Anticommutation bounds for Ising bonds with mixed axes on a polyhedron of 6 triangles and 6 quadrilaterals

With Pauli matrices X, Y, Z on 11 sites, H is the sum of
XᵢXⱼ on i–j = 1–2, 2–6, 2–10, 4–5, 4–6, 5–8, 6–7, 7–8, 7–10, 8–11, 9–10, 9–11
ZᵢZⱼ on i–j = 1–6, 1–10, 2–3, 3–4, 3–9, 4–8, 5–6, 8–9, 10–11
Bound its lowest eigenvalue E₀.

Bounds, including those on the stars' eigenvalues, are rounded outwards (lower ones down, upper ones up). Percentages come from the printed bounds.

The 21 terms alone give E₀ ≥ −21×1 = −21. If strings P anticommute in pairs, (Σ cP)² = Σ c². Split H into such groups, and add up their minima:
  X₁X₂ + Z₂Z₃ ≥ −√2
  X₂X₆ + Z₁Z₆ ≥ −√2
  X₂X₁₀ ≥ −1
  X₄X₅ + Z₃Z₄ ≥ −√2
  X₄X₆ + Z₅Z₆ ≥ −√2
  X₅X₈ + Z₄Z₈ ≥ −√2
  X₆X₇ ≥ −1
  X₇X₈ ≥ −1
  X₇X₁₀ + Z₁Z₁₀ ≥ −√2
  X₈X₁₁ + Z₈Z₉ ≥ −√2
  X₉X₁₀ + Z₁₀Z₁₁ ≥ −√2
  X₉X₁₁ + Z₃Z₉ ≥ −√2
So E₀ ≥ −9×√2 − 3×1 ≥ −15.728.

Halving some terms between two groups does better:
  X₁X₂ + Z₂Z₃ ≥ −√2
  X₂X₆ + 0.5Z₁Z₆ ≥ −√1.25
  X₂X₁₀ + 0.5Z₁Z₁₀ ≥ −√1.25
  X₄X₅ + Z₃Z₄ ≥ −√2
  X₄X₆ + 0.5Z₁Z₆ ≥ −√1.25
  X₅X₈ + Z₄Z₈ ≥ −√2
  X₆X₇ + Z₅Z₆ ≥ −√2
  X₇X₈ + Z₈Z₉ ≥ −√2
  X₇X₁₀ + 0.5Z₁Z₁₀ ≥ −√1.25
  X₈X₁₁ + Z₁₀Z₁₁ ≥ −√2
  X₉X₁₀ + 0.5Z₃Z₉ ≥ −√1.25
  X₉X₁₁ + 0.5Z₃Z₉ ≥ −√1.25
So E₀ ≥ −6×√2 − 6×√1.25 ≥ −15.194.

Or split H into stars, each with half of each of one site's bonds. Their lowest eigenvalues are at least −1.119 for {1,5,11}, −1.582 for {2}, −1.5 for {3,7}, −1.415 for {4,9} and −1.803 for {6,8,10}, so E₀ ≥ −16.178.

From above, take a stabilizer state with X₁X₂ = X₂X₆ = X₂X₁₀ = X₅X₈ = X₆X₇ = X₇X₈ = X₈X₁₁ = Z₃Z₄ = Z₃Z₉ = −1. Then X₇X₁₀ = X₂X₆·X₂X₁₀·X₆X₇ = −1. The other 11 terms average 0, as each anticommutes with one of these (X₄X₅ with Z₃Z₄, X₄X₆ with Z₃Z₄, X₉X₁₀ with Z₃Z₉, X₉X₁₁ with Z₃Z₉, Z₁Z₆ with X₁X₂, Z₁Z₁₀ with X₁X₂, Z₂Z₃ with X₁X₂, Z₄Z₈ with X₅X₈, …). So E₀ ≤ −10×1 = −10.

A Lanczos vector on 2048 states certifies E₀ ≤ −11.89098. Relative to that upper bound, the groups are 28% off, the stars 36% and the stabilizer state 16%. A moment bound minimizes ⟨H⟩ requiring only ⟨O†O⟩ ≥ 0, for O in the span of 1 and:
  the 33 single Paulis (50 moments after symmetry): E₀ ≥ −19.439, 63% off
  the 21 terms, knowing only which anticommute (Lovász): E₀ ≥ −15.001, 26% off
  the terms, with their true products (103 moments): E₀ ≥ −15.001, 26% off
  + all strings on a site or bond (531 moments, 0.3 s): E₀ ≥ −12.477, 4.9% off
  + products of touching terms (867 moments, 0.7 s): E₀ ≥ −11.958, 0.56% off
  + products of any two terms (2131 moments, 10 s): E₀ ≥ −11.8955, 0.038% off

Uncertified means of each type of term:
term | Lovász | last relaxation | a ground state
XX | −0.800 | −0.591 | −0.592
ZZ | −0.600 | −0.534 | −0.532